Classical Heisenberg spins on the stacked triangular lattice, with J₁, J₂, J₃′ and J₄

The infinite stacked triangular lattice consists of the integer points (x, y, z), with metric R² = x² + xy + y² + 2z². Each site has a classical unit vector S in three dimensions, and H = Σ J Sᵢ·Sⱼ, counting each pair once, with couplings labelled by symmetry class.

class | R² | example | pairs per site
1 | 1 | (0,0,0) to (1,0,0) | 3
2 | 2 | (0,0,0) to (0,0,1) | 1
3′ | 3 | (0,0,0) to (1,1,0), Δz = 0 | 3
4 | 4 | (0,0,0) to (2,0,0) | 3

Bound the ground-state energy per site, E₀, for (J₁, J₂, J₃′, J₄) = (3, −3, 2, 1), (12, 5, 4, 2), (6, −5, −4, −2) and (10, −5, 3, 1).

Upper bounds given as decimals are rounded up. Gaps come from the printed bounds.

The Luttinger–Tisza method relaxes |S| = 1 on every site to ⟨|S|²⟩ = 1 on average. The energy is then a quadratic form in Fourier modes, so E₀ ≥ min λ(k), where λ is Λ = ½ Σ J e^(ik·r), summed over the separations r. Here k·r = ux + vy + wz.
Λ = J₁(cos u + cos(u−v) + cos v) + J₂ cos w + J₃′(cos(2u−v) + cos(u+v) + cos(u−2v)) + J₄(cos 2u + cos(2u−2v) + cos 2v)

Symmetric points of the zone give:
k₁ = (0°, 0°, 0°): 3J₁ + J₂ + 3J₃′ + 3J₄
k₂ = (180°, 0°, 0°): J₂ + 3J₄ − J₁ − J₃′
k₃ = (0°, 0°, 180°): 3J₁ − J₂ + 3J₃′ + 3J₄
k₄ = (−120°, 120°, 0°): (2J₂ + 6J₃′ − 3J₁ − 3J₄)/2
k₅ = (180°, 0°, 180°): 3J₄ − J₁ − J₂ − J₃′
k₆ = (−120°, 120°, 180°): (6J₃′ − 3J₁ − 2J₂ − 3J₄)/2

For (3, −3, 2, 1), in terms of each class's mean C = ⟨Sᵢ·Sⱼ⟩, the energy per site is E = 9C₁ − 3C₂ + 6C₃′ + 3C₄ ≥ −21. A squared sum of the spins a, b, c, … of a cluster is never negative, and averaging it over the cluster's symmetry images constrains these means. Brackets give the classes of its pairs.
On the centred hexagon a (1,0,0), b (2,0,0), c (0,1,0), d (1,1,0), e (2,1,0), f (0,2,0), g (1,2,0) [ab, ac, ad, bd, be, cd, cf, de, df, dg, eg, fg in class 1; ae, af, bc, bg, cg, ef in 3′; ag, bf, ce in 4], L₁ = ⟨|2a + 2b + 2c + d + 2e + 2f + 2g|²⟩ = 25 + 72C₁ + 48C₃′ + 24C₄ ≥ 0. So E + 49/8 = (1/8)L₁ + 3(1 − C₂) ≥ 0.
In floating point, λ = 15, −5, 21, −3, 1, 3 at the symmetric points. The least found is −49/8, at k = (145.3°, 56.6°, 0°).
Coplanar spins at azimuth k·r on the site at r, with k = (128.7°, 0°, 0°), all at polar angle 90° (as whenever none is given), have C = (−0.083495, 1, −0.489543, 0.187905) and E ≤ −6.1249. So −49/8 ≤ E₀ ≤ −6.1249. Relative to the size of the upper bound, the gaps were 243% (bonds) and 0.0016% (squares, at the level of rounding). The lower bound used only ⟨|S|²⟩ = 1, so it holds for every mode. The uniform mode has eigenvalue 15, so at magnetization M, E ≥ −49/8 + (169/8)M², and a field h ≥ 169/4, which adds −hM, saturates the spins.

For (12, 5, 4, 2), E = 36C₁ + 5C₂ + 12C₃′ + 6C₄ ≥ −59.
On the sites of L₁, ⟨|a + b + c + 2d + e + f + g|²⟩ = 10 + 36C₁ + 12C₃′ + 6C₄, so L₂ = 5 + 18C₁ + 6C₃′ + 3C₄ ≥ 0. So E + 15 = 2L₂ + 5(1 + C₂) ≥ 0.
Here λ = 59, −5, 49, −4, −15, −14 at the symmetric points. The least found is −15, at k₅.
Collinear spins with k = (180°, 0°, 180°) have C = (−1/3, −1, −1/3, 1) and E = −15. So E₀ = −15. The gaps were 293% (bonds) and 0 (squares).

For (6, −5, −4, −2), E = 18C₁ − 5C₂ − 12C₃′ − 6C₄ ≥ −41.
On the equilateral triangle a (0,0,0), b (1,0,0), c (0,1,0) [all pairs in class 1], ⟨|a + b + c|²⟩ = 3 + 6C₁, so L₃ = 1 + 2C₁ ≥ 0.
On the rectangle a (0,−1,0), b (−1,0,0), c (1,0,0), d (0,1,0) [ab, cd in 1; ac, bd in 3′; ad, bc in 4], ⟨|a + b − c − d|²⟩ = 4 + 4C₁ − 4C₃′ − 4C₄, so L₄ = 1 + C₁ − C₃′ − C₄ ≥ 0. So E + 23 = 6L₃ + 6L₄ + 5(1 − C₂) + 6(1 − C₃′) ≥ 0.
Here λ = −5, −13, 5, −23, −3, −13 at the symmetric points. The least found is −23, at k₄.
Coplanar spins with k = (120°, −120°, 0°) have C = (−1/2, 1, 1, −1/2) and E = −23. So E₀ = −23. The gaps were 78% (bonds) and 0 (squares).

For (10, −5, 3, 1), E = 30C₁ − 5C₂ + 9C₃′ + 3C₄ ≥ −47. Better, E + 15 = (13/8)L₂ + (3/4)L₄ + 5(1 − C₂) + (9/8)(1 − C₄) ≥ 0.
Here λ = 37, −15, 47, −25/2, −5, −5/2 at the symmetric points. The least found is −15, at k₂.
Collinear spins with k = (180°, 0°, 0°) have C = (−1/3, 1, −1/3, 1) and E = −15. So E₀ = −15. The gaps were 213% (bonds) and 0 (squares).